An interlayer exciton

The carriers' planes are d = 10 apart, so v = 1/√(r² + 100). In excitonic units the relative motion in the continuum plane has H = −½∇² + V, with V = −v. Enclose E, the lowest level with angular momentum m = 2.

Bounds are rounded outwards (lower ones down, upper ones up), and coefficients so as to lower each tangent and raise the parabola. Gaps and percentages come from the printed numbers.

On radial functions, with measure r dr, H = −½(d²/dr² + (1/r)d/dr) + 2/r² + V. Near 0, v ≈ 0.1 − 0.0005r², and far out v ≈ 1/r − 50/r³. Since V ≥ −1/r, the Coulomb level with no nodes, n = 5/2, gives E ≥ −1²/(2·2.5²) = −2/25. V is convex in 1/r, so it lies above its tangent at r = 13, −0.02267 − 0.498/r. Hence E ≥ −0.02267 − 0.498²/(2·2.5²) ≥ −0.04252. V is concave in r², so it lies below the parabola −0.072 + 0.00007444r² that touches at r = 16. Its frequency is ω = √0.00014888, so E ≤ −0.072 + 3ω ≤ −0.0353.

The positive function ψ = r² (r + 7)^(1.96) exp(−0.2819r) has
  Hψ/ψ = V − 0.039733805 + 0.00475/r + 1.252524/(r + 7) − 0.9408/(r + 7)².
Interval arithmetic shows that this exceeds −0.0402 everywhere, so by Barta's theorem E does too.
Some values, each from the unrounded v:
r | r·v | V | tangent | parabola | Hψ/ψ
0.5 | 0.0499 | −0.0999 | −1.02 | −0.0720 | 0.0202
2 | 0.196 | −0.0981 | −0.272 | −0.0717 | −0.00786
4 | 0.371 | −0.0928 | −0.147 | −0.0708 | −0.0253
8 | 0.625 | −0.0781 | −0.0849 | −0.0672 | −0.0379
10 | 0.707 | −0.0707 | −0.0725 | −0.0646 | −0.0395
20 | 0.894 | −0.0447 | −0.0476 | −0.0422 | −0.0391
40 | 0.970 | −0.0243 | −0.0351 | 0.0471 | −0.0376
80 | 0.992 | −0.0124 | −0.0289 | 0.404 | −0.0378

Temple's E ≥ ⟨H⟩ − variance/(ρ − ⟨H⟩) needs a floor ρ under all but one level of m = 2. The tangent at r = 18, with n = 7/2, gives −0.01146 − 0.668²/(2·3.5²) ≥ −0.02968. That is used as ρ. The trial φ = r² (1 + 0.23r)exp(−0.23r) has Hφ = r² (0.1587 − 0.0060835r)exp(−0.23r) + Vφ, so ⟨H⟩ ≈ 0.01587 − 0.05483 = −0.03896, the first term being kinetic, with variance 6.02e-6. Subtracting 6.02e-6/0.00928 gives E ≥ −0.03961.

Lehmann's and Ritz's bounds from r² (1 + αr)exp(−αr), with a geometric sequence of α chosen afresh in each row. The moments (uncertified) are Ritz's, and the variance is that of the mixture with the highest Temple bound. Gaps are relative to the binding at the best upper bound.
functions | first α | ratio | ⟨r⟩ | ⟨v⟩ | variance | lower | upper | gap/binding | seconds, given the α
1 | 0.23 | – | 16.4 | 0.0548 | 6.0e-6 | −0.03961 | −0.03896 | 0.017 | 0.006
2 | 0.28 | 1.2 | 15.2 | 0.0571 | 2.2e-7 | −0.039183 | −0.039162 | 5.4e-4 | 0.009
3 | 0.28 | 1.2 | 15.3 | 0.0570 | 1.5e-8 | −0.0391665 | −0.0391650 | 3.8e-5 | 0.01
5 | 0.2 | 1.2 | 15.3 | 0.0570 | 3.2e-9 | −0.03916542 | −0.03916511 | 7.9e-6 | 0.01
8 | 0.2 | 1.2 | 15.3 | 0.0570 | 6.6e-12 | −0.03916513267 | −0.03916513204 | 1.6e-8 | 0.02

So −0.03916513267 ≤ E ≤ −0.03916513204. Half of the variance comes from r < 12 with one function, and from r < 37 with 8. Relative to the binding energy, the earlier lower bounds fall short of the best upper one by 104% (Coulomb), 8.6% (tangent) and 2.6% (Barta).

Some low levels:
m, level | tangent | parabola | lower | upper
0, 1 | −0.0853 | −0.0719 | −0.074423 | −0.074422
1, 1 | −0.0607 | −0.0506 | −0.054360 | −0.054359
0, 2 | −0.0607 | −0.0353 | −0.042358 | −0.042357
2, 1 | −0.04252 | −0.0353 | −0.039166 | −0.039165
1, 2 | −0.04252 | −0.0248 | −0.032479 | −0.032478
0, 3 | −0.04252 | −0.01772 | −0.026414 | −0.026411
So 2p lies at least 0.012 below 2s, with which 1/r makes it degenerate. The first two s levels' upper bounds give binding energies in the ratio 1.8, against 9 for 1/r.